The Hartree–Fock weight in 3-aminoaniline, from energy moments

3-Aminoaniline, C₆H₈N₂, is the planar ring C(NH₂)–CH–C(NH₂)–CH–CH–CH, numbered 1 to 6 in that order, with N7 on C1 and N8 on C3. The ring atoms lie on a circle in the yz plane, with z pointing from its centre to C2 and numbers increasing from +z towards +y, and outside bonds are radial (120° angles within substituents). Its bonds, and their symmetric copies, are C1–C2 = 1.41, C3–C4 = 1.41, C4–C5 = 1.39, C1–N7 = 1.38, N–H = 1.01 and C–H = 1.09 Å. Ĥ is the Coulomb Hamiltonian of 10 π electrons (48 more are frozen) in 8 orbitals: π₁² π₂² π₃² π₄² π₅² of Hartree–Fock (RHF) in cc-pVDZ, and the 3 virtual π combinations closest to the STO-3G space. Its rounded integrals define a finite-basis problem, not the continuum one. Energies are in mEh, with totals counted from E(RHF) = −340.789 Eh. The Fock levels are π₁ −533 (18% each on C1 and C3), π₂ −481 (35% each on N7 and N8), π₃ −401 (27% on C5), π₄ −295 (48% on C2), π₅ −262 (31% each on C4 and C6), π₆ 265 (38% on C5), π₇ 282 (29% each on C1 and C3) and π₈ 490 (18% each on C1 and C3). Percentages are uncertified weights of orbitals on atoms and, below, of vectors in excitations i → a of the RHF determinant (only the largest are listed).

ψ is the lowest of 606 ¹A₁ states (in C₂v), with energy E₀. Bound w = |⟨Φ|ψ⟩|², for the RHF determinant Φ, from its Lanczos coefficients a_k (diagonal) and b_k, which encode its energy moments, and a sharp floor under the second level. Bounds are rounded outwards. Widths are taken from the printed bounds; other table entries, intermediate steps and diagnostics use unrounded values.

As exceptions, (V/D)², the share of the variance and the share of the slack come from the printed numbers.

The second ¹A₁ level (60% π₅ → π₇), rounded down, is β = 273. A verified Cholesky factorization of Ĥ − β plus a rank-one term proves that only ψ lies below it (this step needs the whole matrix, and is not timed below). So w is Φ's whole weight below 273. These are the heaviest excitations in ψ, each with the norm V and mean energy D of its part of ĤΦ, and the first-order weight (V/D)² (all uncertified):
excitation | coupling V | energy D | (V/D)² | weight in ψ
π₄ π₅ → π₆ π₇ | 75 | 716 | 0.011 | 0.015
π₄² → π₆² | 61 | 739 | 0.0068 | 0.0097
π₅² → π₇² | 60 | 677 | 0.0079 | 0.0095
π₃ π₅ → π₇ π₈ | 48 | 1157 | 0.0017 | 0.0038
π₁ π₄ → π₆ π₈ | 47 | 1281 | 0.0013 | 0.0037

Their V² make up 36% of the variance, b₁² = 220.69². With a₁ = 0, Cantelli's inequality gives w ≥ 273²/(273² + 220.69²) ≈ 0.604. Next, a₂ = 928.81, so the Ritz values are 464.405 ∓ √(464.405² + 220.69²) = −49.77 and 978.58. As E₀ is below the first, averaging (Ĥ − 978.58)² in Φ gives w ≤ (220.69² + 978.58²)/1028.35² ≈ 0.952 (Gauss). For the other side, the pivots of the Lanczos matrix minus β start from d₁ = −273, with d₂ = 928.81 − 273 + 220.69²/273 = 834.2. Closing the chain with a* = β + b₂²/d₂ = 273 + 407.97²/834.2 = 472.5 makes β an eigenvalue, with the levels −70.3, 273 and 1198.7 (Gauss–Radau) and the lowest eigenvector (1, −0.3187, 0.2395). No spectrum with these moments has less weight below β (Chebyshev–Markov–Stieltjes), so w ≥ 1/(1 + 0.3187² + 0.2395²) ≈ 0.862.

Repeating this for 9 steps (1 ms to find a_k and b_k), the lowest levels also enclose E₀ (Lehmann, Ritz). The last column uses the uncertified w = 0.92022:
k | a_k | b_k | d_k | a* | E₀ ≥ | E₀ ≤ | w ≥ | w ≤ | width/(1 − w)
1 | 0 | 221 | −273 | 95 | −178.5 | 0 | 0.604 | 1 | 5.0
2 | 929 | 408 | 834 | 473 | −70.4 | −49.7 | 0.862 | 0.952 | 1.1
3 | 1272 | 674 | 800 | 841 | −61.7 | −56.6 | 0.903 | 0.933 | 0.38
4 | 1793 | 747 | 952 | 859 | −59.7 | −58.4 | 0.9154 | 0.9249 | 0.12
5 | 1835 | 887 | 977 | 1078 | −59.23 | −58.85 | 0.9187 | 0.9222 | 0.044
6 | 2291 | 1106 | 1213 | 1282 | −59.11 | −58.98 | 0.9198 | 0.9212 | 0.018
7 | 2213 | 1148 | 931 | 1688 | −59.080 | −59.032 | 0.92012 | 0.92068 | 0.0070
8 | 2358 | 949 | 670 | 1617 | −59.074 | −59.059 | 0.92019 | 0.92038 | 0.0024
9 | 2338 | 1024 | 721 | 1727 | −59.0720 | −59.0680 | 0.920210 | 0.920270 | 0.00075

At k = 3, 57% of the slack is in the lower bound, whose spectrum puts 0.056 at 273. The true second level has 0.0099, and the heaviest excited levels have 0.0099 at 273 (60% π₅ → π₇), 0.0089 at 478 (30% π₁ → π₆) and 0.011 at 520 (15% π₄² → π₆²), uncertified. Lowering β to 107 or 7 would leave w ≥ 0.840 or 0.571. Knowing E₀ = −59.07 would give Eckart's w ≥ 273/332.07 ≈ 0.822, and Gordon's w ≤ 1/(1 + (59.07/220.69)²) ≈ 0.934, and then [0.909, 0.924] at k = 2, [0.9176, 0.9212] at k = 3 and [0.91967, 0.92055] at k = 4.